Building the Kantorovich potential of four electrons on 9 sites of a kagome lattice

A finite lattice model has four electrons, at most one per site. Along two unit vectors at 60°, the sites are A (4,0), B (5,0), C (3,1), D (0,2), E (1,2), F (2,2), G (3,2), H (1,3), J (3,3):

        A B
       C
  D E F G
     H   J

The Coulomb pair energy 36/r is rounded to w = 36, 21, 18, 14, 12, 10, 10, 8 at squared distances r² = 1, 3, 4, 7, 9, 12, 13, 19. The mean occupations are ρ = A 0.3, B 0.1, C 0.8, D 0.1, E 0.45, F 0.9, G 0.7, H 0.4, J 0.25. A plan is a mixture of configurations (lists of occupied sites) with these means, and V is the least mean repulsion of any plan. No quantum state with these occupations has less.

The pair energies are
   B  C  D  E  F  G  H  J
A 36 36 10 14 18 21 12 14
B    21  8 10 14 18 10 14
C       14 21 36 36 18 18
D          36 18 12 21 10
E             36 18 36 14
F                36 36 21
G                   21 36
H                      18

Given any potential u on the sites, call a configuration's repulsion minus its sum of u its net energy. If c is the lowest of the 126 net energies, averaging gives V ≥ c + Σ u_i ρ_i. Start from u = 0. The lowest configuration is BDHJ, so V ≥ c = 8 + 10 + 14 + 21 + 10 + 18 = 81.

If every lowest configuration has at most k electrons in a set S, but ρ(S) > k, raising u on S by δ gains δ(ρ(S) − k), until a fuller configuration ties. Each step scans many sets for an S with a large gain. It lists the configurations that are lowest, then one that ties with them soonest and its present net energy.
1. S = CEFGHJ has ρ = 3.5 but gets 2 from BDHJ. BCEJ has 3 there, at 98, so δ = 17. Now u = (0, 0, 17, 0, 17, 17, 17, 17, 17), c = 47, V ≥ 106.5.
2. S = CFG has ρ = 2.4 but gets at most 1 from BCEJ, BDHJ. CDFJ has 2 there, at 117 − 17 − 17 − 17 = 66, so δ = 19. Now u = (0, 0, 36, 0, 17, 36, 36, 17, 17), c = 28, V ≥ 133.1.
3. S = ACFG has ρ = 2.7 but gets at most 2 from BCEJ, CDFJ. ADFG has 3 there, at 115 − 36 − 36 = 43, so δ = 15. Now u = (15, 0, 51, 0, 17, 51, 51, 17, 17), c = −2, V ≥ 143.6.
4. S = ACEFH has ρ = 2.85 but gets 2 from ADFG, CDFJ. ACFJ has 3 there, at 143 − 15 − 51 − 51 − 17 = 9, so δ = 11. Now u = (26, 0, 62, 0, 28, 62, 51, 28, 17), c = −24, V ≥ 152.95.
5. S = BCEFGH has ρ = 3.35 but gets at most 3 from ACFJ, ADFG, AEFG, CDFJ. CEFG has 4 there, at 183 − 62 − 28 − 62 − 51 = −20, so δ = 4. Now u = (26, 4, 66, 0, 32, 66, 55, 32, 17), c = −36, V ≥ 154.35.
6. S = ABCDJ has ρ = 1.55 but gets 1 from AEFG, CEFG, CFGH. ACGH has 2 there, at 144 − 26 − 66 − 55 − 32 = −35, so δ = 1. Now u = (27, 5, 67, 1, 32, 66, 55, 32, 18), c = −37, V ≥ 154.9.
7. S = B has ρ = 0.1 but gets none from ACGH, AEFG, CDFG, CEFG, CEFJ, CFGH. BCEG has 1 there, at 124 − 5 − 67 − 32 − 55 = −35, so δ = 2. Now u = (27, 7, 67, 1, 32, 66, 55, 32, 18), c = −37, V ≥ 155.1.
8. S = ABCFGJ has ρ = 3.05 but gets 3 from ACGH, AEFG, BCEG, BCFH, BCGH, CDFG, CEFG, CEFJ, CFGH. ACFJ has 4 there, at 143 − 27 − 67 − 66 − 18 = −35, so δ = 2. Now u = (29, 9, 69, 1, 32, 68, 57, 32, 20), c = −43, V ≥ 155.2.

The lowest configurations can now be mixed into ρ, and such a plan attains the bound:
probability | configuration | repulsion | sum of u
0.25 | CFGH | 36 + 36 + 18 + 36 + 36 + 21 = 183 | 226
0.2 | AEFG | 14 + 18 + 21 + 36 + 18 + 36 = 143 | 186
0.2 | CEFJ | 21 + 36 + 18 + 36 + 14 + 21 = 146 | 189
0.1 | CDFG | 14 + 36 + 36 + 18 + 12 + 36 = 152 | 195
0.05 | ACFJ | 36 + 18 + 14 + 36 + 18 + 21 = 143 | 186
0.05 | ACGH | 36 + 21 + 12 + 36 + 18 + 21 = 144 | 187
0.05 | BCFH | 21 + 14 + 10 + 36 + 18 + 36 = 135 | 178
0.05 | BCGH | 21 + 18 + 10 + 36 + 18 + 21 = 124 | 167
0.05 | CEFG | 21 + 36 + 36 + 36 + 18 + 36 = 183 | 226
Hence V = 0.25·183 + 0.2·143 + 0.2·146 + 0.1·152 + 0.05·143 + 0.05·144 + 0.05·135 + 0.05·124 + 0.05·183 = 155.2, which is 25.89 below the mean field, Σ_{i<j} w_ij ρ_i ρ_j = 181.09. Relative to that 25.89, the gap was 287% initially, 85% after step 2, 8.7% after step 4, 1.2% after step 6 and 0.39% after step 7.